Delsarte–Yudin bounds for 61 quaternionic lines on ℍP² with the frame potential (1 − r²)⁷

N = 61 lines in quaternionic 3-space act as classical particles. Unit vectors x and y have the distance r = √(1 − |⟨x,y⟩|²). The energy E sums (1 − r²)⁷ over all 1830 pairs, and E₀ is its minimum.

Bounds are rounded outwards (lower ones down, upper ones up). Gaps come from the printed bounds.

With t = |⟨x,y⟩|², a pair has f(t) = t⁷. The zonal polynomials of ℍP² are P₁ = (3t − 1)/2, P₂ = (28t² − 21t + 3)/10, P₃ = (30t³ − 36t² + 12t − 1)/5, P₄ = (99t⁴ − 165t³ + 90t² − 18t + 1)/7, … By the addition theorem, each structure factor S_k = 1 + (2/61) Σ_pairs P_k(t) is a sum of squares. For h = Σ c_k P_k,
E = 1860.5 c₀ − 30.5 h(1) + Σ_pairs (f − h) + 30.5 Σ_(k≥1) c_k S_k,
so E₀ ≥ 1860.5 c₀ − 30.5 h(1) if h ≤ f and c₁, c₂, … ≥ 0.

Where should h touch f? The uniform moments are ⟨t^j⟩ = 1/3, 1/7, 1/14, 5/126, … If S₁ to S_m vanished, a particle's 60 partners would have Σ t^j = 61⟨t^j⟩ − 1 = 58/3, 54/7, 47/14, 179/126, … up to j = m. Rule m, the Gauss or Radau quadrature for these sums, puts w partners at each root t of a polynomial. As f's derivatives are nonnegative, its Hermite interpolant there is an h ≤ f. Each has c_k ≥ 0, and proves E₀ ≥ 30.5 Σ w f. The last column is the rule's own 1 + Σ w P_(m+1)(t), which no real configuration can make negative. All entries are calculated from the unrounded t and w.
m | polynomial | t (w) | f(t) | lower bound | S_(m+1)
1 | 90t − 29 | 0.322 (60) | 0.0003607 | 0.65 | −4.2
2 | t(203t − 81) | 0 (11.55), 0.399 (48.45) | 0, 0.001610 | 2.37 | −1.7
3 | 644t² − 378t + 39 | 0.134 (24.61), 0.453 (35.39) | 7.585×10⁻⁷, 0.003938 | 4.251 | 1.2
At m = 4, the rule has a root outside (0, 1). Rule 3 has S₅ = 1.8, S₆ = 0.50, S₇ = 0.88, S₈ = 1.2, S₉ = 0.95, and nothing negative up to k = 16, so by duality those degrees add nothing.

For an explicit h of degree 3, round the nodes to 0.15, 0.15, 0.45, 0.45 (doubled where h is tangent). Calculated unrounded and shown to 6 decimals, f's divided differences are
order 0: 0.000002, 0.000002, 0.003737, 0.003737
order 1: 0.00008, 0.01245, 0.058126
order 2: 0.041234, 0.152255
order 3: 0.370069
h = 0.000002 + 0.00008(t − 0.15) + 0.041234(t − 0.15)² + 0.370069(t − 0.15)²(t − 0.45)
= −0.002829 + 0.045995t − 0.236318t² + 0.370069t³
= 0.005176 + 0.035861 P₁ + 0.074202 P₂ + 0.061678 P₃.
Here f − h = (t − 0.15)²(t − 0.45)² f⁽⁴⁾(ξ)/24 ≥ 0, h(1) = 0.176917 and E₀ ≥ 4.23.

The best of 995 numerical descents has, numerically, 61 inequivalent sites, with t from 0.003 to 0.551. Its verified energy gives 4.251 ≤ E₀ ≤ 4.814. Relative to the upper bound, the gap is 86% at degree 1, 51% at 2 and 12% at 3.

Of the remaining gap of 0.563, Σ (f − h) supplies 84.8% (all shares are uncertified, and from unrounded values). Here the trial's pairs are assigned to the relaxed optimum's nearest shell in t:
r | partners, relaxed | partners, trial | share of gap
0.739 | 35.4 | 34.69 | 51.5%
0.931 | 24.6 | 25.31 | 33.3%
The S_k supply 15.2%. Forbidding P_k at degree 3 adds the last column to the relative gap. A 0 means zero within the solvers' tolerance.
k | c_k | relaxed S_k | trial S_k | share of gap | loss
1 | 0.0356 | 0 | 0.00060 | 0.1% | 88%
2 | 0.0743 | 0 | 0.0051 | 2.1% | 75%
3 | 0.0590 | 0 | 0.041 | 13.0% | 39%

No slack term can exceed the gap, so a ground state has every r ≥ 0.21 (by interval bounds on the last f − h; the trial's least is 0.670).